Ground-state bootstrap of a soft mode with two components

On the whole of ℝ², with ħ = 1, H = ½(p_x² + p_y²) + V and
  V = 3(x² + y²) − 0.1(x² + y²)² − 2x²y² + 0.25(x² + y²)³ − 2(x + y) − x.
Bound the ground energy E₀ on both sides.

Bounds, including derived ones, are rounded outwards (lower ones down, upper ones up). Widths, growth factors and percentages come from the printed numbers, and keep two significant digits.

Expanded, V = 0.25x⁶ + 0.75x⁴y² + 0.75x²y⁴ + 0.25y⁶ − 0.1x⁴ − 2.2x²y² − 0.1y⁴ + 3x² + 3y² − 3x − 2y. The partial derivatives of V are
  V_x = 1.5x⁵ + 3x³y² + 1.5xy⁴ − 0.4x³ − 4.4xy² + 6x − 3
  V_y = 1.5x⁴y + 3x²y³ + 1.5y⁵ − 4.4x²y − 0.4y³ + 6y − 2
Stationarity, ⟨[H, O]⟩ = 0, gives
  O = xp_x: ⟨p_x²⟩ = 1.5⟨x⁶⟩ + 3⟨x⁴y²⟩ + 1.5⟨x²y⁴⟩ − 0.4⟨x⁴⟩ − 4.4⟨x²y²⟩ + 6⟨x²⟩ − 3⟨x⟩
  O = yp_y: ⟨p_y²⟩ = 1.5⟨x⁴y²⟩ + 3⟨x²y⁴⟩ + 1.5⟨y⁶⟩ − 4.4⟨x²y²⟩ − 0.4⟨y⁴⟩ + 6⟨y²⟩ − 2⟨y⟩
  O = p_x: 1.5⟨x⁵⟩ + 3⟨x³y²⟩ + 1.5⟨xy⁴⟩ − 0.4⟨x³⟩ − 4.4⟨xy²⟩ + 6⟨x⟩ − 3 = 0
  O = p_y: 1.5⟨x⁴y⟩ + 3⟨x²y³⟩ + 1.5⟨y⁵⟩ − 4.4⟨x²y⟩ − 0.4⟨y³⟩ + 6⟨y⟩ − 2 = 0
So E₀ = ⟨ε⟩, with ε = x⁶ + 3x⁴y² + 3x²y⁴ + y⁶ − 0.3x⁴ − 6.6x²y² − 0.3y⁴ + 6x² + 6y² − 4.5x − 3y.

Every state has ⟨O†O⟩ ≥ 0, and the ground state also has ⟨O†[H, O]⟩ ≥ 0, as O cannot lower its energy. For O = ∂_x + W, with a polynomial W, these are ⟨P⟩ ≥ 0 and ⟨N⟩ ≥ 0, where
  P = xV_x + W² − W_x, N = ½V_xx − 2WV_x + 0.5|∇W|², and likewise in the other variables.

From below:
  O = ∂_x − 1.2 + 2.4x − 0.04y + 0.1x² − 0.08xy − 0.08y² + 0.25x³ − 0.06xy² + 0.08y³: P₁ = 1.5625x⁶ + 2.97x⁴y² + 0.04x³y³ + 1.5036x²y⁴ − 0.0096xy⁵ + 0.0064y⁶ + 0.05x⁵ − 0.04x⁴y − 0.052x³y² + 0.0256x²y³ − 0.0032xy⁴ − 0.0128y⁵ + 0.81x⁴ − 0.036x³y − 4.6976x²y² + 0.4016xy³ − 0.12x³ − 0.392x²y − 0.2336xy² − 0.1856y³ + 10.77x² + 0.2536y² − 8.96x + 0.176y − 0.96
  O = ∂_y − 0.77 − 0.21x + 2.4y − 0.03x² + 0.04xy + 0.04y² + 0.18x³ − 0.3x²y + 0.12xy² + 0.21y³: P₂ = 0.0324x⁶ − 0.108x⁵y + 1.6332x⁴y² + 0.0036x³y³ + 2.8884x²y⁴ + 0.0504xy⁵ + 1.5441y⁶ − 0.0108x⁵ + 0.0324x⁴y − 0.0168x³y² − 0.027x²y³ + 0.0264xy⁴ + 0.0168y⁵ − 0.0747x⁴ + 0.9876x³y − 5.8912x²y² + 0.491xy³ + 0.6096y⁴ − 0.2646x³ + 0.3012x²y − 0.0096xy² − 0.1314y³ + 0.3903x² − 1.3096xy + 11.0684y² + 0.2834x − 5.776y − 1.8071
  ε − 0.489P₁ − 0.493P₂ − 0.003V_x + 0.003V_y = 0.2199643x⁶ + 0.053244x⁵y + 0.7425024x⁴y² − 0.0213348x³y³ + 0.8407584x²y⁴ − 0.0201528xy⁵ + 0.2356291y⁶ − 0.0236256x⁵ + 0.0080868x⁴y + 0.0247104x³y² + 0.0097926x²y³ − 0.0159504xy⁴ + 0.0024768y⁵ − 0.6592629x⁴ − 0.4692828x³y − 1.398512x²y² − 0.4384454xy³ − 0.6005328y⁴ + 0.1903278x³ + 0.0299964x²y + 0.1321632xy² + 0.1543386y³ + 0.5410521x² + 0.6456328xy + 0.4192684y² − 0.2762762x − 0.220496y + 1.3633403
This is 1.322 plus a sum of squares, whose exact Gram matrix has size 10.
Hence E₀ ≥ 1.322.

Give weight 1 to x and y and weight 3 to each momentum. Both conditions, for all O up to a total weight, and stationarity, for products of two such O, form a semidefinite program in the moments. Its least and greatest ⟨H⟩ bound E₀, and its duals are checked exactly. The width between the bounds is relative to the zero-point energy, E₀ − min V ≈ 2.56.

constraints | free moments | lower | upper | width | seconds
⟨V⟩ with position moments only | 27 | −1.1561 | none | — | 0.02
weight 3, without ⟨O†[H, O]⟩ ≥ 0 | 24 | 1.333 | none | — | 0.03
weight 3 (12 operators) | 33 | 1.333 | 1.68 | 0.14 | 0.06
weight 4 (21 operators) | 60 | 1.4006 | 1.416 | 0.0060 | 0.2
weight 5 (33 operators) | 94 | 1.40434 | 1.40486 | 2.0×10⁻⁴ | 0.9
weight 6 (51 operators) | 126 | 1.4045024 | 1.404516 | 5.3×10⁻⁶ | 4
weight 7 (75 operators) | 177 | 1.40450380 | 1.40450385 | 2.0×10⁻⁸ | 16

Trial states give E₀ ≤ 1.40551 (Hartree product) and E₀ ≤ 1.40450382 (44 oscillator states a variable). The bootstrap's upper bound passes the first at weight 5.

With constraints left out at weight 5, each bound's distance from the opposite end of the best interval, [1.40450380, 1.40450382], grows by the factor in brackets:

restriction | lower | upper
momenta appear in no product | 1.4014 (×19) | 1.56 (×440)
no O above weight 3 mixes variables | 1.3964 (×49) | 1.427 (×63)
⟨O†O⟩ only to weight 4 | 1.4025 (×12) | 1.4126 (×23)
no O of weight 5 acts on x | 1.4024 (×13) | 1.4129 (×24)
no O of weight 5 acts on y | 1.4023 (×13) | 1.4136 (×26)

The same constraints bound other means. The further columns are uncertified.

mean of | certified at weight 5 | a loose optimum at weight 3, without ⟨O†[H, O]⟩ ≥ 0 | Hartree product state
x | [0.45509, 0.45527] | 0.46 | 0.45
y | [0.31848, 0.31870] | 0.33 | 0.32
x² | [0.38780, 0.38802] | 0.40 | 0.39
y² | [0.29317, 0.29339] | 0.31 | 0.29
xy | [0.14680, 0.14702] | 0.16 | 0.14
x⁴ | [0.34327, 0.34363] | 0.38 | 0.34
p_x² | [1.40322, 1.40374] | 1.35 | 1.40

The covariance of x and y is in [0.00170, 0.00209], so they are correlated. The variance of x is at least 0.18, so the dipole sum rule makes its polarizability at least 4 × 0.18² ≥ 0.129. A Gaussian with variances 0.17 and 0.19, centred at (0.45, 0.31), gives E₀ ≤ 1.4276, above the best upper bound by 0.90% of the zero-point energy.